Certifying the spin gap of an 11-site piece of the triangular lattice in the attractive Hubbard model

The sites, with one orbital each, lie on a triangular grid:

 1   2       3
   4       5   6
     7   8   9
  10      11

The 15 nearest-neighbour bonds are 1–2, 5–6, 7–8–9, 1–4, 2–4, 3–5, 3–6, 4–7, 5–8, 5–9, 6–9, 7–10, 8–11 and 9–11. The Hamiltonian is H = −Σ tᵢⱼhᵢⱼ + U Σ nᵢ↑nᵢ↓, where hᵢⱼ = Σσ (c†ᵢσ cⱼσ + h.c.) hops along a bond. The hopping tᵢⱼ is 2 on 3–6, and 1 on the other bonds, with U = −2.

For 13 electrons in this finite lattice model, E(S) is the lowest energy with total spin S. Which spin lies lowest, and by how much?

Bounds are rounded outwards (lower ones down, upper ones up). Gaps and percentages come from the rounded numbers.

The one-electron levels are −3.5443, −2.2890, −1.7735, −0.9749, 0.3095, 0.5267, 0.8773, 1, 1.4054, 2.1174 and 2.3455, so 13 free electrons leave an open shell, with one in the orbital at 0.8773. Site by site, the frontier orbital is (0.21, 0.21, 0.34, −0.40, 0.09, −0.20, −0.07, 0.38, −0.60, 0.09, 0.26) at 0.8773. The table has the first four of the five possible spins.

S | multiplets | free electrons | E(S) ≤ (Lanczos vector)
1/2 | 76,230 | −14.61 | −23.278
3/2 | 58,080 | −14.14 | −21.940
5/2 | 16,335 | −13.04 | −19.759
7/2 | 1,760 | −9.95 | −15.393

The trial states suggest Δ = E(3/2) − E(1/2) ≈ 1.338, but a positive lower bound on Δ needs a lower bound on E(3/2) above −23.278. We minimize ⟨H⟩ over moments for which ⟨A†B⟩ is a positive semidefinite matrix, and verify the dual solution in interval arithmetic. The sector enters as ⟨A†Z⟩ = 0 for Z = Σnᵢ − 13 and the total Sᶻ − S and S⁺, which annihilate a multiplet's top state. Moments are averaged over the symmetry (1↔2). Rung 0 draws A and B from 1, cᵢσ, nᵢ, nᵢ↑nᵢ↓, cᵢ↑cᵢ↓ and the spins Sᵢ, and each later rung adds a family, all together with adjoints, spin-rotated images and i ↔ j.

rung | added | moments | seconds | E(1/2) ≥ | E(3/2) ≥ | Δ ≥ | Δ ≤
0 | – | 625 and 625 | 0.3 | −26.614 | −24.141 | −0.863 | 4.674
1 | nᵢ↓cᵢ↑ on the 11 sites | 899 and 899 | 0.5 | −24.015 | −22.451 | 0.827 | 2.075
2 | c†ⱼ↓cᵢ↑cᵢ↓ on the 15 bonds | 2348 and 2348 | 8.2 | −23.814 | −22.291 | 0.987 | 1.874
3 | c†ᵢσ cⱼσ′ and cᵢσ cⱼσ′ on the 15 bonds | 4347 and 4347 | 59 | −23.524 | −22.111 | 1.167 | 1.584

Rung 1 is the first to prove Δ > 0, and the last bracket is 31% as wide as the expected gap. For the other spins, rung 0 without the condition on S⁺ gives E(S) ≥ −21.045 for all S ≥ 5/2. So the ground state is a doublet, and these bounds put every other spin at least 1.167 higher. The differences of each rung's two lower bounds, 1.564, 1.523 and 1.413 from rung 1 on, are only estimates. At rung 1, a rotation-invariant mixture with only ⟨S²⟩ ≥ 15/4 has 478 moments and gives E(3/2) ≥ −24.270, a loss of 1.819. Keeping Sᶻ = 3/2 but dropping the condition on S⁺ gives −22.451, with no loss at these digits.

Some uncertified moments at rung 3, beside the symmetry-averaged trial states', are:

moment | S = 1/2, optimum | S = 1/2, trial | S = 3/2, optimum | S = 3/2, trial
⟨Sᶻ₁⟩ | 0.034 | 0.027 | 0.243 | 0.255
⟨Sᶻ₃⟩ | 0.037 | 0.039 | 0.100 | 0.107
⟨Sᶻ₄⟩ | 0.052 | 0.066 | 0.113 | 0.105
⟨Sᶻ₅⟩ | 0.052 | 0.040 | 0.136 | 0.137
⟨Sᶻ₆⟩ | 0.033 | 0.030 | 0.064 | 0.057
⟨Sᶻ₇⟩ | 0.047 | 0.038 | 0.085 | 0.070
⟨Sᶻ₈⟩ | 0.061 | 0.076 | 0.110 | 0.108
⟨Sᶻ₉⟩ | 0.097 | 0.125 | 0.190 | 0.198
⟨h₁₂⟩ | 1.208 | 1.446 | 0.738 | 0.666
⟨h₁₄⟩ | 0.790 | 0.802 | 0.783 | 0.810
⟨h₃₅⟩ | 0.385 | 0.327 | 0.577 | 0.615
⟨h₃₆⟩ | 1.598 | 1.644 | 1.507 | 1.525
⟨h₄₇⟩ | 1.124 | 1.145 | 1.082 | 1.131
⟨h₅₆⟩ | 0.527 | 0.518 | 0.581 | 0.660
⟨h₅₈⟩ | 1.011 | 1.049 | 0.965 | 0.974
⟨h₅₉⟩ | 0.784 | 0.869 | 0.620 | 0.643
electrons per orbital at 0.3095 | 1.886 | 1.906 | 1.801 | 1.815
electrons per orbital at 0.5267 | 1.713 | 1.840 | 1.138 | 1.108
electrons per orbital at 0.8773 | 0.875 | 1.007 | 0.978 | 1.004
electrons per orbital at 1.0000 | 0.364 | 0.127 | 0.927 | 1.000
electrons per orbital at 1.4054 | 0.184 | 0.126 | 0.157 | 0.074

For other values of U the first rungs give these lower bounds on Δ.

U | E(1/2) ≤ | E(3/2) ≤ | difference | rung 1 | rung 2
−8 | −54.819 | −49.084 | 5.735 | 3.977 | 4.520
1 | −10.831 | −10.662 | 0.169 | −0.037 | 0.014
2 | −7.505 | −7.483 | 0.022 | −0.548 | −0.450
4 | −1.762 | −1.820 | −0.058 | −1.338 | −1.149
8 | 8.010 | 7.932 | −0.078 | −2.300 | −2.071
16 | 25.259 | 25.220 | −0.039 | −3.033 | −2.892